Gap of a frustration-free condensate with 2 modes

N bosons with annihilators a, b have the Hamiltonian H/N, where H = 3B₁†B₁ + B₂†B₂ + B₃†B₃ and
B₁ = a² − ab
B₂ = a² − b²
B₃ = ab − b²
Bound the least nonzero level Δ as N → ∞.

All bounds are rounded outwards (lower ones down, upper ones up). The percentage width comes from the printed bounds.

H is a sum of positive terms hᵢⱼ, one for each pair of particles. On monomials in the creation operators it acts by differentiation, and is an integer matrix. Two particles: H = [[8,−3,−2], [−6,4,−2], [−2,−1,4]] on a²,ab,b². So a pair term has norm at most 10.829.

Upper bounds. A condensate φ on which every B vanishes has zero energy. Move one boson to an eigenvector of the weighted sum of ∇B∇Bᵀ/|φ|². That state is an eigenstate of H/N up to an error of order 1/√N, so each nonzero eigenvalue x is at least Δ. For example, by amplitudes a:b,
1:1 has [[4,−4], [−4,4]], x(x − 8) = 0, so Δ ≤ 8.

Lower bounds. H² sums products of pair terms that coincide (≥ 0), share one particle (T) or are disjoint (R ≥ 0). If T + tR ≥ κH for n particles and some fixed t, averaging over the n-subsets of N particles gives T + tR(n − 3)/(N − 3) ≥ κH(N − 2)/(n − 2). For large N the left side is at most H², so Δ ≥ κ/(n − 2). For n = 3, κ is the least generalized eigenvalue away from the zero mode. On the class of connected states on which H acts:
a³,a²b,ab²,b³: H = [[24,−6,−2,0], [−18,16,−8,−6], [−6,−8,12,−6], [0,−2,−2,12]], T = [[438,−156,−6,48], [−468,282,−104,−66], [−18,−104,138,−84], [48,−22,−28,102]], 3κ³ − 117κ² + 1368κ − 4816 = 0, κ = 6.701
So Δ ≥ 6.70.
For n = 4, t = 1, κ is the least generalized eigenvalue away from the zero mode. On the class of connected states on which H acts:
a⁴,a³b,a²b²,ab³,b⁴: H = [[48,−9,−2,0,0], [−36,36,−14,−6,0], [−12,−21,28,−15,−12], [0,−6,−10,24,−12], [0,0,−2,−3,24]], T + R = [[2136,−612,−8,84,24], [−2448,1584,−624,−96,240], [−48,−936,1024,−504,−336], [336,−96,−336,624,−432], [24,60,−56,−108,504]], κ = 14.33
So Δ ≥ 7.16.

Lower bounds on Δ as n grows. Knabe's version uses only the n-particle gap ε and the pair term's norm, and the other columns are κ/(n − 2):
n | largest matrix | gap ε of H ≥ | Knabe (ε − 10.829)/(n − 2) | t = 0 | t = 1 | t = 100 | seconds
3 | 4 | 13.37 | 2.541 | 6.70 | 6.70 | 6.70 | 0.01
4 | 5 | 22.16 | 5.6655 | 6.73 | 7.16 | 7.978 | 0.02
5 | 6 | 30.5 | 6.557 | 6.74 | 7.40 | 7.989 | 0.02
7 | 8 | 46.72 | 7.1782 | 6.75 | 7.62 | 7.9949 | 0.02
10 | 11 | 70.83 | 7.50 | 6.75 | 7.75 | 7.9971 | 0.02
15 | 16 | 110.9 | 7.69 | 6.75 | 7.84 | 7.9983 | 0.02
25 | 26 | 190.9 | 7.82 | 6.76 | 7.914 | 7.99908 | 0.02

So 7.99908 ≤ Δ ≤ 8, a width of 0.012% of the upper bound. A worst state (uncertified) at n = 25, t = 100 has mean composition 50:50%, against 50:50% for the best condensate above.